A moment hierarchy for spins 3/2 on a 5×5 grid

All 25 sites have spin s = 3/2. H = Σ J Sᵢ·Sⱼ over 40 bonds:
J = 1 on the path 1–2–…–5, the path 6–7–…–10, the path 11–12–…–15, the path 16–17–…–20, the path 21–22–…–25, 1–6, 2–7, 3–8, 4–9, 5–10, 6–11, 7–12, 8–13, 9–14, 10–15, 11–16, 12–17, 13–18, 14–19, 15–20, 16–21, 17–22, 18–23, 19–24, 20–25
It has 1.1×10¹⁵ states and 8 site symmetries. Enclose its ground-state energy E₀.

Bounds are rounded outwards (lower ones down, upper ones up). Gaps and percentages come from the printed bounds.

Luttinger–Tisza. As a matrix, J + diag(μ) ⪰ 0 for μ = 2 on {1,5,21,25}, 3 on {2,3,4,6,10,11,15,16,20,22,23,24} and 4 on {7,8,9,12,13,14,17,18,19}. Then H + ½Σ μSᵢ² is a sum of squares, and E₀ ≥ −½Σ μ s(s+1) = −½(4×2×3.75 + 12×3×3.75 + 9×4×3.75) ≥ −150.00. With s² instead, unentangled states have ⟨H⟩ ≥ −90.00.

Or split H into solvable pieces and their symmetry images, and add up the minima. S(A) sums the spins on the sites A:
  S₈·S(3,7,9,13) ≥ −(3/2)×(6 + 1) = −10.5; likewise S₁₂·S(7,11,13,17), S₁₄·S(9,13,15,19) and S₁₈·S(13,17,19,23)
  S₂·S(1,3,7) ≥ −(3/2)×(9/2 + 1) = −8.25 [8 images]
So E₀ ≥ −4×10.5 − 8×8.25 = −108. Luttinger–Tisza's optimum would make S₈·S(3,7,9,13) ≈ −15.0, below its minimum.

Matrix-product states of spin 3/2 keeping 10, 30, 100 and 300 multiplets (46 s) certify E₀ ≤ −101.88, −103.05, −103.29 and −103.31. From below, minimize ⟨H⟩ over moments that obey ⟨O†O⟩ ≥ 0 for O in a growing span of operators, and two commutator conditions that any ground state meets. Quadratics are Sᵢ·Sⱼ, Sᵢ×Sⱼ and the symmetric traceless tensors SᵢᵃSⱼᵇ (also with i = j). Gaps are relative to the best trial energy, −103.31:
  the identity and the 25 spins, which is Luttinger–Tisza with the best μ (49 moments, <0.1 s): E₀ ≥ −150.00, gap 45%
  + quadratics on the 40 bonds (512 moments, 0.4 s): E₀ ≥ −105.12, gap 1.8%
  + quadratics on 102 pairs within distance 2 (1991 moments, 5 s): E₀ ≥ −104.11, gap 0.77%
  + ⟨[H, Sᵢ·Sⱼ×Sₖ]⟩ = 0 on connected sites (1991 moments, 5 s): no gain at this precision
  + ⟨[O†, [H, O]]⟩ ≥ 0 on bonds (1991 moments, 6 s): no gain at this precision
So −4.165 ≤ E₀/25 ≤ −4.132. Entanglement gains at least −90 + 103.31 = 13.31, and the enclosure's width, 0.8, is 6.0% of that.

The quadratics gain 45.89 in reaching −104.11. That bound falls to −108.23 (9% of the gain lost) without Sᵢ·Sⱼ, falls to −130.97 (59% of the gain lost) without Sᵢ×Sⱼ and barely changes without the tensors.

Uncertified mean ⟨Sᵢ·Sⱼ⟩ in the last relaxation (trial state in brackets), for 68 of the 300 pairs:
  distance 1: −2.81 (−2.79) on 8 pairs like 1–2, −2.61 (−2.59) on 8 pairs like 2–3, −2.55 (−2.55) on 8 pairs like 2–7, −2.60 (−2.58) on 4 pairs like 3–8, −2.49 (−2.46) on 8 pairs like 7–8, −2.51 (−2.48) on 4 pairs like 8–13
  distance 2: 2.03 (2.03) on 8 pairs like 1–3
  distance 3: −1.85 (−1.84) on 8 pairs like 1–4
  distance 4: 1.75 (1.76) on 4 pairs like 1–5
  distance 5: −1.75 (−1.73) on 8 pairs like 1–10
The pieces' gap of 4.5% arises as the trial state's unrounded correlations give S₈·S(3,7,9,13) ≈ −9.99 against −10.5 and S₂·S(1,3,7) ≈ −7.92 against −8.25.

With ⟨H⟩ at most the trial energy, quadratics and commutators certify that in any ground state ⟨Sᵢ·Sⱼ⟩, averaged over the 8 pairs like 7–8, is in [−2.58, −2.32], below the unentangled limit −2.25. Likewise 0.8 ≤ S(S+1) ≤ 14.7, so the total spin is between 3/2 and 5/2. As no loop is frustrated, Lieb–Mattis does better, and gives exactly 3/2.